22 spin-polarized electrons on Haldane's sphere at 2l = 57 with V₃ repulsion

N = 22 spin-polarized electrons share the 58 orbitals of one Landau level on a sphere, a finite shell with l = 57/2. That is the value 2l = (5/2) N + 2 of the conjugate Read–Rezayi ν = 2/5 state. With n_m the number of pairs of angular momentum 2l − m (m odd), and Haldane's pseudopotentials V_m as coefficients,
H = n₃.
Bound the ground-state energy E.

Bounds are rounded outwards (lower ones down, upper ones up). Gaps come from the printed numbers.

The 29 numbers n_m ≥ 0 sum to 231. Spread evenly over the pair states they give 15.23, the mean energy of all 5.6×10¹⁵ states. The occupations 1100000000000111111011111100000000000000000011111001110000 of the L_z orbitals give E ≤ 8.17. An unrestricted determinant (1 s) gives E ≤ 6.97. Gaps to the best upper bound are given as shares of the 8.26 gained below that mean.

Minimizing ⟨H⟩ over mean n_m, under conditions that every state obeys, bounds E from below. The rank-k density multipole has the square G_k = 22 + 2 Σ R_k(m) n_m ≥ 0, where the 6j symbol in R_k(m) = 58(−1)^m{57/2 57/2 57−m; 57/2 57/2 k} makes it a polynomial in x = (57 − m)(58 − m)/1681.5 − 1: R₁ = x, R₂ = (3363 x² + 2 x − 1121)/2240.
The G_k with k ≤ 57 leave the bound at the trivial 0. So does the full linear program (8 s), which leaves a gap of 84%.

For cubic O, O†O + OO† has no three-body part, so it constrains the n_m too. Its positivity for O = a†a†a† (T1: 81 blocks up to 10×10, 0.3 s) leaves the bound as it is. Adding O = a†a†a (T2: 85 blocks up to 29×29, 1 s) gives 0.59 (gap 77%). In all, 0.59 ≤ E ≤ 6.97, with the lower bound from the run with T2, whose own certificate isn't printed.

The mean n_m for m ≤ 19 at each optimum, and the structure factor from all the unrounded n_m (uncertified):
m | x | spread evenly | linear program | + T1, T2 | best trial
1 | 0.90 | 15.79 | 23.81 | 12.53 | 13.84
3 | 0.77 | 15.23 | 0 | 0.59 | 6.97
5 | 0.64 | 14.67 | 18.99 | 26.75 | 14.08
7 | 0.52 | 14.11 | 2.28 | 11.09 | 15.85
9 | 0.40 | 13.56 | 36.58 | 23.38 | 18.02
11 | 0.29 | 13.00 | 0 | 16.03 | 17.37
13 | 0.18 | 12.44 | 26.31 | 6.57 | 14.14
15 | 0.07 | 11.88 | 0 | 10.39 | 11.74
17 | −0.02 | 11.32 | 24.36 | 12.11 | 10.28
19 | −0.12 | 10.76 | 0 | 7.16 | 9.05
G_k/22 for k = 1, …, 12, linear program: 0, 1.51, 0, 0.85, 2.09, 1.01, 0, 0.23, 0, 0, 0, 0.55.
+ T1, T2: 0.01, 0.05, 0.13, 0.28, 0.73, 2.16, 0.85, 0.63, 0.49, 0.38, 0.31, 0.37.
Best trial: 0.08, 0.12, 0.22, 0.43, 1.58, 1.17, 0.49, 0.50, 0.51, 0.53, 0.56, 0.61.

Adding ⟨H⟩ ≤ 6.97 and extremizing each quantity proves that every ground state has 7.00 ≤ ⟨n₁⟩ ≤ 20.02, 0.54 ≤ ⟨G₅⟩ ≤ 69.59 and G₁ ≤ 48.4. As L(L + 1) = 840.75 G₁, its angular momentum is L ≤ 201, out of a possible 396.